CH₃⁸⁺ as a chain of two pairs, lowest π state: a lower bound from the local energy, built term by term

An electron moves around these fixed nuclei, with positions (x, y, z) in bohr:
  1: charge 6 at (0, 0, −0.022)
  2: charge 1 at (0, 0, 0.678)
  3: charge 1 at (0, 0, 1.728)
  4: charge 1 at (0, 0, 2.428)
E is the lowest level that is odd in x. In atomic units, without the constant repulsion between the nuclei, H = −∇²/2 + V, where V is the sum over the nuclei of −(charge)/(distance from the nucleus). The lowest such state is χ = x times a positive function, as it has no nodes beyond those that its symmetry forces. Since ∇²χ = 0, ∇²(χf) = χΔf, where Δf = ∇²f + 2∇χ·∇f/χ.
A variational calculation with many Gaussians gives E ≈ −6.565 (computed). The task is to prove a lower bound without a basis set.

Terms that are alike share a coefficient, and are written as sums:
  Σ is over all the nuclei
  Σ_A is over nucleus 1
  Σ_B is over nucleus 2
  Σ_C is over nucleus 3
  Σ_D is over nucleus 4
  Σ_K is over the pair (1, 2), 0.70 apart
  Σ_L is over the pair (3, 4), 0.70 apart
  Σ_M is over the pair (2, 3), 1.0 apart
Inside a sum, a is the electron's distance from the first nucleus and b from the second. So |∇a| = 1 and Δa = 4/a, and c = ∇a·∇b is the cosine of the angle between the directions to the two nuclei. Also r² = x² + y² + z².

The local energy of φ = χ exp(−S) is
  W = Hφ/φ = V + ΔS/2 − |∇S|²/2.
For any state ψ of this symmetry, integration by parts gives ⟨ψ|H − W|ψ⟩ = ∫|∇ψ − ψ∇φ/φ|²/2 ≥ 0, so E ≥ inf W (Barta's inequality). Here S must be finite inside the region. It may have cusps, but no kink across a surface, which would add a delta function to W. W is concave in the coefficients of S, so optimizing them is a convex problem with one constraint for each configuration, and only a few constraints are active. Adding a multiple of f to S changes W at the rate Δf/2 − ∇S·∇f. It can raise the best bound by at most its coefficient times the sum of these rates, weighted by the active constraints' Lagrange multipliers. Limits are for ε → 0⁺. Where W diverges, the constraint is that its leading coefficient is not negative, and the rates are those of that coefficient. The rates use the printed coefficients. Multipliers and optimized values are only computed. The multipliers add up to 1, apart from those where W diverges, and negligible ones are left out. “Proved” means that W ≥ the bound was verified for all configurations by interval arithmetic on boxes, with 1/r as a coordinate far away, and with each pole bounded through its coefficient. Proved bounds are rounded down, and the gaps and their percentages come from the bounds and E as printed.

Start with S = α Σ_A(a) + β Σ_B(a) + γ Σ_C(a) + δ Σ_D(a), a product of orbitals on all the nuclei. W's poles at the nuclei must not be negative, so α ≥ 3, β ≥ 1/2, γ ≥ 1/2 and δ ≥ 1/2. But far away all the ∇a are parallel, so |∇S|² tends to at least 81/4, and the best bound is only −81/8. S needs each cusp only near its own nucleus.

Each new term comes from a scan of simple ones, with additive constants sized from the variational calculation. Every candidate in turn is added, with all the coefficients roughly optimized, and one is picked by how close its bound comes to the computed E, with a penalty for a long formula. The other candidates shown are sampled afterwards, favouring those that gain, but leaving out any that beat it or nearly tie. Pairs of the candidates shown are tried too, though some may be skipped. A pair is kept only if it looks clearly better than those tried that include the term picked and have no tiny coefficient. The search also tries dropping a term that it added earlier, or changing any additive constant in it. These tries are reported only when they are adopted.

Round 1. About 360 candidates are tried for a term ηf, including these:
  f = ln(5 Σ_A(exp(−1.5a)) + Σ_B(exp(−1.5a)) + Σ_C(exp(−1.5a)) + Σ_D(exp(−1.5a))).
  f = Σ_L(b/(0.2 + a)), Δf = Σ_L(4/(b(0.2 + a)) − 4b/(a(0.2 + a)²) − 2c/(0.2 + a)² + 2b/(0.2 + a)³).
  f = Σ_M((a − b)²), Δf = Σ_M(20 − 8a/b − 8b/a − 4c).
  f = Σ_K(b/(0.5 + a)), Δf = Σ_K(4/(b(0.5 + a)) − 4b/(a(0.5 + a)²) − 2c/(0.5 + a)² + 2b/(0.5 + a)³).
  f = Σ_L(ln(1 + (a − b)²)), Δf = Σ_L(8(a − b)/(a(1 + (a − b)²)) − 8(a − b)/(b(1 + (a − b)²)) + 4(1 − c)/(1 + (a − b)²) + 8(a − b)²(c − 1)/(1 + (a − b)²)²).
  f = Σ_L((a − b)³), Δf = Σ_L(−12a²/b + 48a + 12b²/a − 48b − 12ac + 12bc).
  f = ln(Σ_A(exp(−4a)) + Σ_B(exp(−4a)) + 0.2 Σ_C(exp(−4a)) + Σ_D(exp(−4a))).
With all the coefficients optimized again:
  f | best η | bound
  ln(5 Σ_A(exp(−1.5a)) + Σ_B(exp(−1.5a)) + Σ_C(exp(−1.5a)) + Σ_D(exp(−1.5a))) | −0.86 | −6.64
  Σ_L(b/(0.2 + a)) | −0.071 | −9.14
  Σ_M((a − b)²) | −0.21 | −7.73
  Σ_K(b/(0.5 + a)) | −0.90 | −9.85
  Σ_L(ln(1 + (a − b)²)) | −0.24 | −9.05
  Σ_L((a − b)³) | no gain (meaning under about 1% of what is left to gain)
  ln(Σ_A(exp(−4a)) + Σ_B(exp(−4a)) + 0.2 Σ_C(exp(−4a)) + Σ_D(exp(−4a))) | −0.15 | −6.70
Keep ln(5 Σ_A(exp(−1.5a)) + Σ_B(exp(−1.5a)) + Σ_C(exp(−1.5a)) + Σ_D(exp(−1.5a))), so that S = α Σ_A(a) + β Σ_B(a) + γ Σ_C(a) + δ Σ_D(a) + η ln(5 Σ_A(exp(−1.5a)) + Σ_B(exp(−1.5a)) + Σ_C(exp(−1.5a)) + Σ_D(exp(−1.5a))).
With η = −0.85, δ = −0.1, γ = 0.22, β = 0.09 and α = 1.896, E ≥ −6.643 is proved, which leaves a gap of 0.078 to the computed E.

Round 2. About 350 candidates are tried for a term ζf, including these:
  f = z²/√(0.1 + r²), Δf = −9z²/((0.1 + r²)√(0.1 + r²)) + 3r²z²/((0.1 + r²)²√(0.1 + r²)) + 2/√(0.1 + r²).
  f = Σ_L((a − b)²), Δf = Σ_L(20 − 8a/b − 8b/a − 4c).
  f = Σ_K(b/(2 + a)), Δf = Σ_K(4/(b(2 + a)) − 4b/(a(2 + a)²) − 2c/(2 + a)² + 2b/(2 + a)³).
  f = 1/Σ(a), for which, with m for the sum, ∇m = Σ((1)∇a), Δm = Σ(4/a) and Δf = 2|∇m|²/m³ − Δm/m².
With all the coefficients optimized again:
  f | best ζ | bound
  z²/√(0.1 + r²) | −0.0098 | −6.637
  Σ_L((a − b)²) | no gain
  Σ_K(b/(2 + a)) | −0.70 | −6.583
  1/Σ(a) | 1.3 | −6.593
Keep Σ_K(b/(2 + a)), so that S = α Σ_A(a) + β Σ_B(a) + γ Σ_C(a) + δ Σ_D(a) + η ln(5 Σ_A(exp(−1.5a)) + Σ_B(exp(−1.5a)) + Σ_C(exp(−1.5a)) + Σ_D(exp(−1.5a))) + ζ Σ_K(b/(2 + a)).
With ζ = −0.7, η = −0.65, δ = 0.02, γ = 0.046, β = 0.4593 and α = 2.028, E ≥ −6.5833 is proved, which leaves a gap of 0.018.
At the optimum, the active constraints are:
  (1) (0.4, 0, 0.16), 0.44 from nucleus 1: multiplier 0.371
  (2) (1, 0, 0.6), 1.0 from nucleus 2: multiplier 0.35
  (3) (0, 0, −0.66), 0.64 from nucleus 1: multiplier 0.27
  (4) (0, 0, 0.9), 0.22 from nucleus 2: multiplier 0.009

Round 3. About 350 candidates are tried for a term κf, including these:
  f = ln(Σ(1/(1 + a)⁴)), for which, with m for the sum, ∇m = Σ((−4/(1 + a)⁵)∇a), Δm = Σ(20/(1 + a)⁶ − 16/(a(1 + a)⁵)) and Δf = Δm/m − |∇m|²/m².
  f = Σ_K(ln(a² + b²)), Δf = Σ_K(20/(a² + b²) − 4a²/(a² + b²)² − 4b²/(a² + b²)² − 8abc/(a² + b²)²).
  f = Σ_M(1/(a + b)), Δf = Σ_M(−4/(a(a + b)²) − 4/(b(a + b)²) + 4(1 + c)/(a + b)³).
  f = Σ_K(b/(0.5 + a)).
  f = Σ_K(ab/(a + b)), Δf = Σ_K(4a/(b(a + b)) + 4b/(a(a + b)) + 2c/(a + b) − 2a(3 + c)/(a + b)² − 2b(3 + c)/(a + b)² + 4ab(1 + c)/(a + b)³).
One more from the sample is left out, because its weighted sum of rates is unreliable.
With all the coefficients optimized again:
  f | rates at (1), (2), (3), (4) | weighted sum | best κ | bound
  ln(Σ(1/(1 + a)⁴)) | −2.2, 2.2, 2.0, −13 | 0.38 | 0.022 | −6.5764
  Σ_K(ln(a² + b²)) | 5.8, −2.7, −3.2, 0.63 | 0.35 | 0.0042 | −6.5822
  Σ_M(1/(a + b)) | −0.328, 0.281, 0.399, −10.4 | −0.0092 | no gain
  Σ_K(b/(0.5 + a)) | 1.5, −0.029, −1.3, 4.0 | 0.23 | 0.024 | −6.5778
  Σ_K(ab/(a + b)) | 0.51, −0.58, −0.38, 3.6 | −0.084 | −0.074 | −6.5786
Keep ln(Σ(1/(1 + a)⁴)), so that S = α Σ_A(a) + β Σ_B(a) + γ Σ_C(a) + δ Σ_D(a) + η ln(5 Σ_A(exp(−1.5a)) + Σ_B(exp(−1.5a)) + Σ_C(exp(−1.5a)) + Σ_D(exp(−1.5a))) + ζ Σ_K(b/(2 + a)) + κ ln(Σ(1/(1 + a)⁴)).
With κ = 0.022, ζ = −0.64, η = −0.77, δ = 0.08, γ = −0.022, β = 0.437 and α = 1.9146, E ≥ −6.5769 is proved, which leaves a gap of 0.012.
At the optimum, the active constraints are:
  (1) (1, 0, 0.4), 1.0 from nucleus 2: multiplier 0.37
  (2) (0, 0, −0.8), 0.78 from nucleus 1: multiplier 0.21
  (3) (0.31, 0, 0.04), 0.32 from nucleus 1: multiplier 0.21
  (4) (0.57, 0, 0.37), 0.65 from nucleus 2: multiplier 0.2
  (5) (0, 0, 0.85), 0.17 from nucleus 2: multiplier 0.01

Round 4. About 340 candidates are tried for a term νf, including these:
  f = ln(Σ_A(exp(−2.5a)) + 0.2 Σ_B(exp(−2.5a)) + Σ_C(exp(−2.5a)) + Σ_D(exp(−2.5a))).
  f = Σ_K((a − b)⁴), Δf = Σ_K(16(a − b)³/a − 16(a − b)³/b + 24(1 − c)(a − b)²).
  f = ln(Σ(1/(0.3 + a))), for which, with m for the sum, ∇m = Σ((−1/(0.3 + a)²)∇a), Δm = Σ(2/(0.3 + a)³ − 4/(a(0.3 + a)²)) and Δf = Δm/m − |∇m|²/m².
  f = ln(30 Σ_A(exp(−4a)) + Σ_B(exp(−4a)) + Σ_C(exp(−4a)) + Σ_D(exp(−4a))).
With all the coefficients optimized again:
  f | rates at (1), (2), (3), (4), (5) | weighted sum | best ν | bound
  ln(Σ_A(exp(−2.5a)) + 0.2 Σ_B(exp(−2.5a)) + Σ_C(exp(−2.5a)) + Σ_D(exp(−2.5a))) | 3.2, 2.3, −7.3, 0.23, −8.7 | 0.093 | 0.073 | −6.5714
  Σ_K((a − b)⁴) | 0.0056, −1.7, 1.0, 0.012, −13 | −0.27 | −0.0071 | −6.5752
  ln(Σ(1/(0.3 + a))) | 0.726, 1.19, −1.93, −0.123, −8.04 | 0.0082 | no gain
  ln(30 Σ_A(exp(−4a)) + Σ_B(exp(−4a)) + Σ_C(exp(−4a)) + Σ_D(exp(−4a))) | 5.36, 3.37, −13.1, 0.427, −10.5 | −0.080 | −0.0030 | −6.5762
Keep ln(Σ_A(exp(−2.5a)) + 0.2 Σ_B(exp(−2.5a)) + Σ_C(exp(−2.5a)) + Σ_D(exp(−2.5a))), so that S = α Σ_A(a) + β Σ_B(a) + γ Σ_C(a) + δ Σ_D(a) + η ln(5 Σ_A(exp(−1.5a)) + Σ_B(exp(−1.5a)) + Σ_C(exp(−1.5a)) + Σ_D(exp(−1.5a))) + ζ Σ_K(b/(2 + a)) + κ ln(Σ(1/(1 + a)⁴)) + ν ln(Σ_A(exp(−2.5a)) + 0.2 Σ_B(exp(−2.5a)) + Σ_C(exp(−2.5a)) + Σ_D(exp(−2.5a))).
With ν = 0.07, κ = 0.03, ζ = −0.556, η = −1.022, δ = 0.109, γ = −0.052, β = 0.3773 and α = 1.7746, E ≥ −6.5716 is proved, which leaves a gap of 0.0066.

In all, S = 1.7746 Σ_A(a) + 0.3773 Σ_B(a) − 0.052 Σ_C(a) + 0.109 Σ_D(a) − 1.022 ln(5 Σ_A(exp(−1.5a)) + Σ_B(exp(−1.5a)) + Σ_C(exp(−1.5a)) + Σ_D(exp(−1.5a))) − 0.556 Σ_K(b/(2 + a)) + 0.03 ln(Σ(1/(1 + a)⁴)) + 0.07 ln(Σ_A(exp(−2.5a)) + 0.2 Σ_B(exp(−2.5a)) + Σ_C(exp(−2.5a)) + Σ_D(exp(−2.5a)))
gives E ≥ −6.5716. The gap is 0.10% of the binding energy, −E.